Two proposed lower bounds for masses 3/2, 1 and ∞ and charges −1, −1/2 and 5/4

In the 3D continuum (ħ = 1), three particles with masses 3/2, 1 and ∞ and charges −1, −1/2 and 5/4 have
H = p₁²/3 + p₂²/2 + 1/(2r₁₂) − 5/(4r₁₃) − 5/(8r₂₃).
E is the bottom of the spectrum, with particle 3 fixed.
Test these claims.
(a) The exact ground state has ⟨1/r₁₂⟩ ≥ 1/(⟨r₁₃⟩ + ⟨r₂₃⟩), and 1s orbitals have ⟨r⟩ = 0.8 and 2.4, so E ≥ −175/128 + (1/2)/(0.8 + 2.4).
(b) 1/r₁₂ ≥ 1/(r₁₃ + r₂₃) ≥ (1/r₁₃ + 1/r₂₃)/4 lowers both attractions by 1/8, so E ≥ −(3/2)·(9/8)²/2 − (1/2)²/2.

Final and intermediate bounds are rounded outwards (lower ones down, upper ones up) unless marked otherwise, with their coefficients rounded in the safe direction. The gap comes from the printed bounds.

1. A trial state. Any state's mean energy bounds E from above. Put r₁₂ = x + y, r₁₃ = x + z, r₂₃ = y + z, with volume r₁₂r₁₃r₂₃ dx dy dz. For the weight exp(−αx − βy − γz), let Π = αβγ. In units of 1/Π³, the overlap (the integral of 1) is 2(α + β + γ)(αβ + αγ + βγ) − 4Π, and the integral of 1/r₁₂ is 2α²β² + (α + β + γ)Π. By parts, ψ = e^(−F) has ⟨p²⟩ = ⟨∇²F⟩/2. Take ψ = exp(−11r₁₃/2 − r₂₃/2).
ψ² has (α, β, γ) = (11, 1, 12), Π = 132 and overlap 2·24·155 − 4·132 = 6912. 1/r₁₂ gives 2·11² + 3168 = 3410, 1/r₁₃ gives 2·132² + 3168 = 38016 and 1/r₂₃ gives 2·12² + 3168 = 3456.
Then p₁² gives (11/2)·38016 = 209088 and p₂² gives (1/2)·3456 = 1728. The kinetic energy is (1/3)·209088 + (1/2)·1728 = 70560 and the net attraction is −(1/2)·3410 + (5/4)·38016 + (5/8)·3456 = 47975.
Multiplying the exponents by λ gives ⟨H⟩ ≤ 10.2084λ² − 6.94082λ. At λ ≈ 0.3400, E ≤ −6.94082²/(4·10.2084) ≤ −1.1797.

2. A bound that holds. Without 1/(2r₁₂) the ground state is exp(−15r₁₃/8 − 5r₂₃/8), at −75/64 − 25/128 = −175/128, and the next level is 75/512 higher. The bare ground state has ⟨r₁₂⟩ = 3/(15/4) + 3/(5/4) − (3·(15/8)² + 7·(15/8)·(5/8) + 3·(5/8)²)/(2·(5/2)³) = 41/16, so by Cauchy–Schwarz 1/(2r₁₂) is at least (1/2)/(41/16) times its projector. That lifts this one state and leaves the next level where it is.
E ≥ −175/128 + min((1/2)/(41/16), 75/512) = −625/512 ≥ −1.2208.

3. The claims.
(a) comes to about −1.2109, which the bounds here don't decide. The argument fails. Those radii belong to the bare orbitals, and nothing here bounds the exact state's.
(b) comes to −1.0743 (rounded down), and is false: the trial state lies at least 0.1054 below it. The second inequality is reversed: at the radii 8/15 and 16/5 its sides are 0.268 and 0.547.

Result: −1.2208 ≤ E ≤ −1.1797. The gap is 3.5% of the trial state's total binding, 1.1797.